Zero-point energy of ⁷Li²⁰⁸Pb from local energies

The ⁴Σ⁻ state of ⁷Li²⁰⁸Pb, not rotating and with electron spin ignored, is modelled in cm⁻¹ on the whole line by

H = −2.484 d²/dx² + V, V = 11780y² + 1000y⁴, y = 1 − e⁻ˣ < 1.

Here x = 1(r − 2.642) for a bond length r in Å, and the reduced mass 6.787 u gives the kinetic coefficient K = 2.484. V was fitted to CCSD(T)/def2-TZVPP energies from 2.23 to 3.41 Å (rms error 2 cm⁻¹ about its unrounded minimum) and made to keep a single well outside that range; the rounded numbers define H.

Enclose the lowest eigenvalue E₀, and test the spectroscopic formulas for ⁷Li²⁰⁸Pb against it. All claims are about this model, not about experiment.

Bounds, including any figure marked "at least", are rounded outwards (lower ones down, upper ones up). Slacks and percentages come from the printed numbers.

Expanding, V = 11780(x² − x³ + 0.6682x⁴ + …). Perturbation theory then gives levels Y₀₀ + ωₑ(v + ½) − ωₑxₑ(v + ½)², with ωₑ = 2√(2.484·11780) = 342.11998, ωₑxₑ = 2.16770 and Dunham's constant Y₀₀ = 0.07907.

A Morse curve D(y − η)² has levels (2v + 1)√(KD)(1 − η) − K(v + ½)². With D = 11795 and η = 0, V minus that curve is about −15y² + 1000y⁴, which is at least −0.057 (lowest at y = 0.087). So

E₀ ≥ √(2.484·11795) − 2.484/4 − 0.057 ≥ 170.49.

For A = d/dx + W(y), H = K A†A + U with U = V − KW² + K(1 − y)dW/dy, so E₀ ≥ min U. A linear W repeats the Morse comparison. A term wy² in W keeps U bounded below for |w| < √(1000/2.484) = 20.1. Take

W = −0.5 + 68.91y,
U ≈ 170.551 − 15.49y² + 1000y⁴.

U has minima 170.491 at y = −0.088 and 170.491 at y = 0.088, so E₀ ≥ 170.49. That is no real gain over the Morse bound. It is still 0.11 under the best upper bound below, 170.5960316. In an uncertified grid solution the discarded K⟨A†A⟩ accounts for 0.00017 cm⁻¹, and the rest is the mean of U above the bound.

From above, take φ = exp(−68.5x − 69e⁻ˣ). Integrating by parts, 138⟨yⁿ⁺¹⟩ = (1 − n)⟨yⁿ⟩ + n⟨yⁿ⁻¹⟩, so ⟨y⟩ = 0.007246, ⟨y²⟩ = 0.00724637681, ⟨y³⟩ = 5.251×10⁻⁵ and ⟨y⁴⟩ = 0.0001567689. The kinetic energy is 2.484·68.5/2, and

E₀ ≤ ⟨H⟩ ≈ 85.0770000 + 85.3623188 + 0.1567689, at most 170.596088.

The local energy Hφ/φ ≈ 170.775 − 46.32y² + 1000y⁴ has variance σ² = 0.076584. Also V ≥ 11800y² − 1, which puts E₁ above 507. Temple's inequality, E₀ ≥ ⟨H⟩ − σ²/(E₁ − ⟨H⟩), then lowers ⟨H⟩ by 0.076584/(507 − 170.596088) ≈ 0.0002277, to E₀ ≥ 170.595860.

Now multiply φ by a polynomial F(y). Any positive ψ gives Barta's bound E₀ ≥ min Hψ/ψ, which is the factorization with W = −ψ′/ψ; a linear program chooses F for it. Temple's bound uses the F of lowest energy (Ritz's). Each slack is the distance below 170.5960316, relative to the anharmonic shift |E₀ − ωₑ/2| = 0.464.

degree ≤ | Barta | slack | Temple | slack | Ritz (upper) | time
0 | 170.23 | 79% | 170.595860 | 0.037% | 170.596088 | 100 ms
2 | 170.48 | 25% | 170.59585 | 0.039% | 170.596084 | 400 ms
4 | 170.49 | 23% | 170.5960263 | 0.0011% | 170.5960328 | 500 ms
6 | 170.5932 | 0.61% | 170.5960315 | 2.2×10⁻⁵% | 170.5960316 | 700 ms
8 | 170.59582 | 0.046% | 170.5960315 | 2.2×10⁻⁵% | 170.5960316 | 1.2 s

Barta's certificate for degree ≤ 6 is F = 1 + 0.000641y + 0.03655y² + 0.0378y³ − 0.704y⁴ − 0.49y⁵ + 0.12y⁶. Its local energy dips to 170.59337 at y = −0.177, 170.59323 at y = −0.018 and 170.59324 at y = 0.125, while φ has an rms width of 0.085 in y. Sturm's theorem shows that neither F nor (H − 170.5932)(Fφ)/φ has a root with y ≤ 1.

No Barta bound in the table passes Temple's for φ alone. For ⁷Li²⁰⁸Pb the best enclosure is 170.5960315 ≤ E₀ ≤ 170.5960316 cm⁻¹. Hence ωₑ/2 = 171.060 is too high by at least 0.46, ωₑ/2 − ωₑxₑ/4 = 170.5181 is too low by at least 0.077 and ωₑ/2 − ωₑxₑ/4 + Y₀₀ = 170.59714 is too high by at least 0.0011.

Gaps and ratios use the printed bounds unless stated. Intermediate decimals and uncertified values are each rounded from full precision. The final lower bound is the table's at degree 6, and the worked certificates are lower rungs.